Ground-state bootstrap of a triangle of quartic oscillators with a tail

On the whole of ℝ⁴, with ħ = 1, H = ½(p_x² + p_y² + p_z² + p_w²) + V and
  V = 0.5(x² + y² + z² + w²) + (x⁴ + y⁴ + z⁴ + w⁴) + [(x − y)⁴ + (x − z)⁴ + (y − z)⁴ + (z − w)⁴] + 0.25(x + y + z + w).
Bound the ground energy E₀ on both sides.

Bounds, including derived ones, are rounded outwards (lower ones down, upper ones up). Widths, growth factors and percentages come from the printed numbers, and keep two significant digits.

Expanded, V = 3x⁴ − 4x³y − 4x³z + 6x²y² + 6x²z² − 4xy³ − 4xz³ + 3y⁴ − 4y³z + 6y²z² − 4yz³ + 4z⁴ − 4z³w + 6z²w² − 4zw³ + 2w⁴ + 0.5x² + 0.5y² + 0.5z² + 0.5w² + 0.25x + 0.25y + 0.25z + 0.25w. The ground state is invariant under (x, y) → (y, x). The partial derivatives of V are
  V_x = 12x³ − 12x²y − 12x²z + 12xy² + 12xz² − 4y³ − 4z³ + x + 0.25
  V_y = −4x³ + 12x²y − 12xy² + 12y³ − 12y²z + 12yz² − 4z³ + y + 0.25
  V_z = −4x³ + 12x²z − 12xz² − 4y³ + 12y²z − 12yz² + 16z³ − 12z²w + 12zw² − 4w³ + z + 0.25
  V_w = −4z³ + 12z²w − 12zw² + 8w³ + w + 0.25
Stationarity, ⟨[H, O]⟩ = 0, gives
  O = xp_x: ⟨p_x²⟩ = 12⟨x⁴⟩ − 12⟨x³y⟩ − 12⟨x³z⟩ + 12⟨x²y²⟩ + 12⟨x²z²⟩ − 4⟨xy³⟩ − 4⟨xz³⟩ + ⟨x²⟩ + 0.25⟨x⟩
  O = zp_z: ⟨p_z²⟩ = −4⟨x³z⟩ + 12⟨x²z²⟩ − 12⟨xz³⟩ − 4⟨y³z⟩ + 12⟨y²z²⟩ − 12⟨yz³⟩ + 16⟨z⁴⟩ − 12⟨z³w⟩ + 12⟨z²w²⟩ − 4⟨zw³⟩ + ⟨z²⟩ + 0.25⟨z⟩
  O = wp_w: ⟨p_w²⟩ = −4⟨z³w⟩ + 12⟨z²w²⟩ − 12⟨zw³⟩ + 8⟨w⁴⟩ + ⟨w²⟩ + 0.25⟨w⟩
  O = p_x: 12⟨x³⟩ − 12⟨x²y⟩ − 12⟨x²z⟩ + 12⟨xy²⟩ + 12⟨xz²⟩ − 4⟨y³⟩ − 4⟨z³⟩ + ⟨x⟩ + 0.25 = 0
  O = p_z: −4⟨x³⟩ + 12⟨x²z⟩ − 12⟨xz²⟩ − 4⟨y³⟩ + 12⟨y²z⟩ − 12⟨yz²⟩ + 16⟨z³⟩ − 12⟨z²w⟩ + 12⟨zw²⟩ − 4⟨w³⟩ + ⟨z⟩ + 0.25 = 0
  O = xp_z − zp_x: −4⟨x⁴⟩ + 12⟨x²yz⟩ − 4⟨xy³⟩ − 12⟨xyz²⟩ + 4⟨xz³⟩ − 12⟨xz²w⟩ + 12⟨xzw²⟩ − 4⟨xw³⟩ + 4⟨y³z⟩ + 4⟨z⁴⟩ + 0.25⟨x⟩ − 0.25⟨z⟩ = 0
So E₀ = ⟨ε⟩, with ε = 9x⁴ − 12x³y − 12x³z + 18x²y² + 18x²z² − 12xy³ − 12xz³ + 9y⁴ − 12y³z + 18y²z² − 12yz³ + 12z⁴ − 12z³w + 18z²w² − 12zw³ + 6w⁴ + x² + y² + z² + w² + 0.375x + 0.375y + 0.375z + 0.375w.

Every state has ⟨O†O⟩ ≥ 0, and the ground state also has ⟨O†[H, O]⟩ ≥ 0, as O cannot lower its energy. For O = ∂_x + W, with a polynomial W, these are ⟨P⟩ ≥ 0 and ⟨N⟩ ≥ 0, where
  P = xV_x + W² − W_x, N = ½V_xx − 2WV_x + 0.5|∇W|², and likewise in the other variables.

From below:
  O = ∂_x + 0.2 + 2.4x − 0.5y − 0.4z − 0.1x² + 0.1xy − 0.1y² − 0.1z²: P₁ = 12.01x⁴ − 12.02x³y − 12x³z + 12.03x²y² + 12.02x²z² − 4.02xy³ − 0.02xyz² − 4xz³ + 0.01y⁴ + 0.02y²z² + 0.01z⁴ − 0.48x³ + 0.58x²y + 0.08x²z − 0.58xy² − 0.08xyz − 0.48xz² + 0.1y³ + 0.08y²z + 0.1yz² + 0.08z³ + 6.72x² − 2.36xy − 1.92xz + 0.21y² + 0.4yz + 0.12z² + 1.41x − 0.3y − 0.16z − 2.36
  O = ∂_y + 0.2 − 0.5x + 2.4y − 0.4z − 0.1x² + 0.1xy − 0.1y² − 0.1z²: P₂ = 0.01x⁴ − 4.02x³y + 12.03x²y² + 0.02x²z² − 12.02xy³ − 0.02xyz² + 12.01y⁴ − 12y³z + 12.02y²z² − 4yz³ + 0.01z⁴ + 0.1x³ − 0.58x²y + 0.08x²z + 0.58xy² − 0.08xyz + 0.1xz² − 0.48y³ + 0.08y²z − 0.48yz² + 0.08z³ + 0.21x² − 2.36xy + 0.4xz + 6.72y² − 1.92yz + 0.12z² − 0.3x + 1.41y − 0.16z − 2.36
  O = ∂_z + 0.2 − 0.4x − 0.4y + 2.8z − 0.4w − 0.1x² − 0.1y² − 0.1z² + 0.1zw − 0.1w²: P₃ = 0.01x⁴ − 4x³z + 0.02x²y² + 12.02x²z² − 0.02x²zw + 0.02x²w² − 12xz³ + 0.01y⁴ − 4y³z + 12.02y²z² − 0.02y²zw + 0.02y²w² − 12yz³ + 16.01z⁴ − 12.02z³w + 12.03z²w² − 4.02zw³ + 0.01w⁴ + 0.08x³ + 0.08x²y − 0.56x²z + 0.08x²w + 0.08xy² + 0.08xz² − 0.08xzw + 0.08xw² + 0.08y³ − 0.56y²z + 0.08y²w + 0.08yz² − 0.08yzw + 0.08yw² − 0.56z³ + 0.64z²w − 0.64zw² + 0.08w³ + 0.12x² + 0.32xy − 2.24xz + 0.32xw + 0.12y² − 2.24yz + 0.32yw + 8.8z² − 2.2zw + 0.12w² − 0.16x − 0.16y + 1.57z − 0.26w − 2.76
  O = ∂_w + 0.2 − 0.4z + 2w − 0.1z² + 0.1zw − 0.1w²: P₄ = 0.01z⁴ − 4.02z³w + 12.03z²w² − 12.02zw³ + 8.01w⁴ + 0.08z³ − 0.48z²w + 0.48zw² − 0.4w³ + 0.12z² − 1.56zw + 4.96w² − 0.26z + 1.25w − 1.96
  ε − 0.5P₁ − 0.5P₂ − 0.5P₃ − 0.5P₄ = 2.985x⁴ − 3.98x³y − 4x³z + 5.96x²y² + 5.97x²z² + 0.01x²zw − 0.01x²w² − 3.98xy³ + 0.02xyz² − 4xz³ + 2.985y⁴ − 4y³z + 5.97y²z² + 0.01y²zw − 0.01y²w² − 4yz³ + 3.98z⁴ − 3.98z³w + 5.97z²w² − 3.98zw³ + 1.99w⁴ + 0.15x³ − 0.04x²y + 0.2x²z − 0.04x²w − 0.04xy² + 0.08xyz + 0.15xz² + 0.04xzw − 0.04xw² + 0.15y³ + 0.2y²z − 0.04y²w + 0.15yz² + 0.04yzw − 0.04yw² + 0.16z³ − 0.08z²w + 0.08zw² + 0.16w³ − 2.525x² + 2.2xy + 1.88xz − 0.16xw − 2.525y² + 1.88yz − 0.16yw − 3.58z² + 1.88zw − 1.54w² − 0.1x − 0.1y − 0.12z − 0.12w + 4.72
This is 3.56 plus a sum of squares, whose exact Gram matrix has size 13.
Hence E₀ ≥ 3.56.

From above:
  O = ∂_x + 3.8x − 0.1y − 0.2z: N₅ = −91.2x⁴ + 93.6x³y + 96x³z − 93.6x²y² − 7.2x²yz − 96x²z² + 32.8xy³ + 4.8xy²z + 2.4xyz² + 35.2xz³ − 0.8y⁴ − 1.6y³z − 0.8yz³ − 1.6z⁴ + 10.4x² − 11.8xy − 11.6xz + 6y² + 6z² − 1.9x + 0.05y + 0.1z + 7.745
  O = ∂_y − 0.1x + 3.8y − 0.2z: N₆ = −0.8x⁴ + 32.8x³y − 1.6x³z − 93.6x²y² + 4.8x²yz + 93.6xy³ − 7.2xy²z + 2.4xyz² − 0.8xz³ − 91.2y⁴ + 96y³z − 96y²z² + 35.2yz³ − 1.6z⁴ + 6x² − 11.8xy + 10.4y² − 11.6yz + 6z² + 0.05x − 1.9y + 0.1z + 7.745
  O = ∂_z − 0.2x − 0.2y + 4.4z − 0.3w: N₇ = −1.6x⁴ − 1.6x³y + 40x³z − 2.4x³w + 4.8x²yz − 110.4x²z² + 7.2x²zw − 1.6xy³ + 4.8xy²z − 9.6xyz² + 112xz³ − 12xz²w + 4.8xzw² − 1.6xw³ − 1.6y⁴ + 40y³z − 2.4y³w − 110.4y²z² + 7.2y²zw + 112yz³ − 12yz²w + 4.8yzw² − 1.6yw³ − 140.8z⁴ + 115.2z³w − 112.8z²w² + 42.4zw³ − 2.4w⁴ + 6x² − 11.6xz + 6y² − 11.6yz + 15.2z² − 11.4zw + 6w² + 0.1x + 0.1y − 2.2z + 0.15w + 10.265
  O = ∂_w − 0.3z + 3.3w: N₈ = −2.4z⁴ + 33.6z³w − 86.4z²w² + 84zw³ − 52.8w⁴ + 6z² − 11.4zw + 5.4w² + 0.15z − 1.65w + 5.99
  −ε − 0.14N₅ − 0.14N₆ − 0.12N₇ − 0.17N₈ + 0.05V_x + 0.05V_y + 0.04V_z + 0.04V_w = 4.072x⁴ − 5.504x³y − 6.016x³z + 0.288x³w + 8.208x²y² − 0.24x²yz + 8.688x²z² − 0.864x²zw − 5.504xy³ − 0.24xy²z + 0.48xyz² − 6.256xz³ + 1.44xz²w − 0.576xzw² + 0.192xw³ + 4.072y⁴ − 6.016y³z + 0.288y³w + 8.688y²z² − 0.864y²zw − 6.256yz³ + 1.44yz²w − 0.576yzw² + 0.192yw³ + 5.752z⁴ − 7.536z³w + 10.224z²w² − 7.368zw³ + 3.264w⁴ + 0.24x³ − 0.12x²z + 0.12xz² + 0.24y³ − 0.12y²z + 0.12yz² + 0.08z³ + 0.16w³ − 4.016x² + 3.304xy + 3.016xz − 4.016y² + 3.016yz − 5.524z² + 3.306zw − 2.638w² − 0.078x − 0.078y − 0.1245z − 0.0725w − 4.3737
This is −6.26 plus a sum of squares, whose exact Gram matrix has size 15.
Hence E₀ ≤ 6.26.

Give weight 1 to x, y, z and w and weight 2 to each momentum. Both conditions, for all O up to a total weight, and stationarity, for products of two such O, form a semidefinite program in the moments. Its least and greatest ⟨H⟩ bound E₀, and its duals are checked exactly. The width between the bounds is relative to the zero-point energy, E₀ − min V ≈ 4.72.

constraints | free moments | lower | upper | width | seconds
⟨V⟩ with position moments only | 45 | −0.1141 | none | — | 0.04
weight 2, without ⟨O†[H, O]⟩ ≥ 0 | 39 | 3.81 | none | — | 0.07
weight 2 (19 operators) | 63 | 3.81 | 5.80 | 0.42 | 0.1
weight 3 (55 operators) | 235 | 4.6032 | 4.687 | 0.018 | 5

Trial states give E₀ ≤ 4.86 (Hartree product) and E₀ ≤ 4.6087 (15 oscillator states a variable). The bootstrap's upper bound passes the first at weight 3.

With constraints left out at weight 3, each bound's distance from the opposite end of the best interval, [4.6032, 4.6087], grows by the factor in brackets:

restriction | lower | upper
no O above weight 2 mixes three variables | 4.6029 (×1.1) | 4.687 (×1.0)
⟨O†O⟩ only without momenta | 2.01 (×470) | 5.70 (×13)
⟨O†O⟩ only to weight 2 | 3.81 (×150) | 5.79 (×14)
no O of weight 3 acts on x or y | 4.19 (×76) | 5.31 (×8.4)
no O of weight 3 acts on z | 4.32 (×52) | 5.15 (×6.5)

The same constraints bound other means. The further columns are uncertified.

mean of | certified at weight 3 | a loose optimum at weight 2, without ⟨O†[H, O]⟩ ≥ 0 | Hartree product state
x | [−0.0856, −0.0758] | −0.069 | −0.087
z | [−0.087, −0.075] | −0.069 | −0.087
w | [−0.085, −0.071] | −0.066 | −0.084
x² | [0.1880, 0.1935] | 0.23 | 0.17
z² | [0.1693, 0.1750] | 0.20 | 0.14
w² | [0.2097, 0.2175] | 0.26 | 0.20
xy | [0.0471, 0.0533] | 0.052 | 0.0076
zw | [0.0425, 0.0485] | 0.038 | 0.0073
yw | [0.0180, 0.0231] | 0.016 | 0.0073

O = x − y + 0.01xz − 0.01yz − 0.11x³ + 0.11y³ has zero mean, ⟨O[H, O]⟩ ≤ 0.886 and ⟨O²⟩ ≥ 0.2423, so E₁ − E₀ ≤ 3.657 (diagonalization gives 1.781). A Gaussian with variances 0.16, 0.16, 0.14 and 0.19, centred at (−0.09, −0.09, −0.09, −0.08), gives E₀ ≤ 4.891, above the best upper bound by 6.0% of the zero-point energy. The harmonic approximation min V + ½Σω, with min V ≈ −0.114 and ω ≈ 1.24, 1.24, 1.24, 1.24, gives 2.366, which is provably too low.